A correlation in the repulsive lattice gas on the hyperoctagon lattice

The infinite hyperoctagon lattice has sites A, B, C and D in each cell (x,y,z). The bonds are A–B, A–C(1,0,0), A–D(0,0,−1), B–C, B–D, C–D(0,1,0) and their translates, where a bare letter means cell 0. Each site holds n = 0 or 1 particles. The Boltzmann weight has a factor (1/6)^(nᵢnⱼ) for each bond. Bound ⟨nᵢnⱼ⟩ on sites A and B, averaged over the lattice's symmetries, in any periodic Gibbs state.

Bounds are rounded outwards (lower ones down, upper ones up), and the gaps between them come from the printed numbers.

Averaging over lattice symmetries keeps a state Gibbs. In a Gibbs state any finite set of free sites has Boltzmann probabilities given its boundary (the Dobrushin–Lanford–Ruelle equations), but the boundary's distribution is unknown. So any quantity's average lies between its least and greatest conditional mean, and terms that average to zero by symmetry may be added to it first. The tables give these conditional means, with one boundary state for each distinct row of means, and in each ⟨X⟩ is the wanted average.

Let site 0 = A be free, with the boundary 1 = B, 2 = C(1,0,0), 3 = D(0,0,−1). Take X = (n₀n₁ + n₀n₂ + n₀n₃)/3, Y = n₀ and V = (n₁ + n₂ + n₃)/3. By symmetry ⟨Y⟩ = ⟨V⟩.
boundary | odds 0:1 | X | Y | V | X + (1/305)(Y − V) | X + (2/29)(Y − V)
000 | 1:1 | 0 | 1/2 | 0 | 0.002 | 1/29
001 | 6:1 | 1/21 | 1/7 | 1/3 | 0.047 | 1/29
011 | 36:1 | 2/111 | 1/37 | 2/3 | 0.016 | −0.026
111 | 216:1 | 1/217 | 1/217 | 1 | 89/66185 | −0.064
X + (1/305)(Y − V) is least at 111, so ⟨X⟩ ≥ 89/66185. X + (2/29)(Y − V) is greatest at 000 and 001, so ⟨X⟩ ≤ 1/29.

Let sites 0 = A and 1 = B be free, with the boundary 2 = C(1,0,0), 3 = D(0,0,−1), 4 = C, 5 = D. Take X = n₀n₁, Y = (n₀n₂ + n₀n₃ + n₁n₄ + n₁n₅)/4, V = (n₀ + n₁)/2 and W = (n₂ + n₃ + n₄ + n₅)/4. By symmetry ⟨X⟩ = ⟨Y⟩ and ⟨V⟩ = ⟨W⟩.
boundary | odds 00:01:10:11 | X | Y | V | W | X − (15/37)(X − Y) − (1/23)(V − W) | X − (9/31)(X − Y) − (1/45)(V − W)
0000 | 6:6:6:1 | 1/19 | 0 | 7/19 | 0 | 0.0153 | 0.029
0001 | 36:6:36:1 | 1/79 | 7/316 | 22/79 | 1/4 | 0.0153 | 0.015
0011 | 216:6:216:1 | 1/439 | 7/878 | 112/439 | 1/2 | 0.0152 | 0.009
0101 | 216:36:36:1 | 1/289 | 37/578 | 37/289 | 1/2 | 0.044 | 0.029
0111 | 1296:36:216:1 | 1/1549 | 0.047 | 0.082 | 3/4 | 0.048 | 0.029
1111 | 7776:216:216:1 | 1/8209 | 0.0264 | 0.0264 | 1 | 0.053 | 0.0294
X − (15/37)(X − Y) − (1/23)(V − W) is least at 0011, so ⟨X⟩ ≥ 0.0152. X − (9/31)(X − Y) − (1/45)(V − W) is greatest at 1111, so ⟨X⟩ ≤ 0.0294.

Let sites 0 = A, 1 = B and 2 = C be free, with the boundary 3 = C(1,0,0), 4 = D(0,0,−1), 5 = D, 6 = A(−1,0,0), 7 = D(0,1,0). Take X = (n₀n₁ + n₁n₂)/2, Y = (n₀n₃ + n₀n₄ + n₁n₅ + n₂n₆ + n₂n₇)/5, V = n₀n₂ and W = (n₀n₅ + n₂n₅)/2. By symmetry ⟨X⟩ = ⟨Y⟩ and ⟨V⟩ = ⟨W⟩.
boundary | X | Y | V | W | X − (5/7)(X − Y) | X − (7/29)(X − Y) − (1/25)(V − W)
00000 | 7/193 | 0 | 37/193 | 0 | 0.010 | 0.020
00001 | 22/763 | 79/3815 | 37/763 | 0 | 0.023 | 0.02493
00011 | 0.027 | 0.008 | 37/4183 | 0 | 0.013 | 0.022
00100 | 7/913 | 49/4565 | 217/913 | 439/913 | 0.010 | 0.018
00101 | 22/3283 | 0.0425 | 31/469 | 142/469 | 0.032 | 0.0248
00111 | 0.0064 | 0.0274 | 0.0124 | 188/761 | 0.021 | 0.021
01001 | 37/3133 | 0.037 | 37/3133 | 0 | 0.030 | 0.017
01011 | 0.007 | 0.025 | 1/469 | 0 | 0.020 | 0.011
01101 | 0.0031 | 0.0747 | 0.0182 | 0.1296 | 0.054 | 0.0248
01111 | 0.0020 | 0.0605 | 31/9139 | 0.0763 | 0.044 | 0.019
11011 | 217/96373 | 6196/481865 | 37/96373 | 0 | 390/39683 | 0.005
11111 | 0.0006 | 0.0466 | 0.0006 | 0.0239 | 0.033 | 0.013
X − (5/7)(X − Y) is least at 11011, so ⟨X⟩ ≥ 390/39683. X − (7/29)(X − Y) − (1/25)(V − W) is greatest at 00001, so ⟨X⟩ ≤ 0.0250.

Using every such identity gives a linear program for the boundary states' probabilities. Each row below adds one set of free sites, which replaces any that it contains. Gaps are relative to |⟨nᵢnⱼ⟩|, which is 0.0213 at the last row's midpoint.
region added | unknowns | ⟨nᵢnⱼ⟩ ≥ | ⟨nᵢnⱼ⟩ ≤ | gap | time
each single site | 4 | 0.001 | 0.035 | 160% | <0.01 s
A, B | 7 | 0.015 | 0.030 | 70% | <0.01 s
A, B, C | 20 | 0.0170 | 0.0235 | 31% | 0.01 s
A, B, C, D | 16 | 0.0170 | 0.0225 | 26% | 0.01 s
A, B, A(1,0,0), B(1,0,0), C(1,0,0) | 88 | 0.0188 | 0.0222 | 16% | 0.06 s
C(0,−1,0), A, B, C, D, A(0,0,1) | 148 | 0.0205 | 0.0220 | 7.0% | 0.2 s
A, B, C, D, C(1,0,0), D(0,1,0), A(0,0,1) | 324 | 0.0206 | 0.0218 | 5.6% | 1 s
A, B, D, A(1,0,0), B(1,0,0), C(1,0,0), A(0,0,1), B(0,0,1) | 780 | 0.02089 | 0.02177 | 4.1% | 11 s

In row 5, the range is [0.0019, 0.0360] from one region and its own symmetries alone, [0.0176, 0.0229] with identities between single sites and [0.0188, 0.0223] with those between pairs. With the weight (1/6)^(nᵢnⱼ) changed to w^(nᵢnⱼ), row 5 gives [0.0047, 0.0063] at w = 1/20, [0.0102, 0.0129] at w = 1/10, [0.0315, 0.0351] at w = 1/4 and [0.0597, 0.0623] at w = 2/5.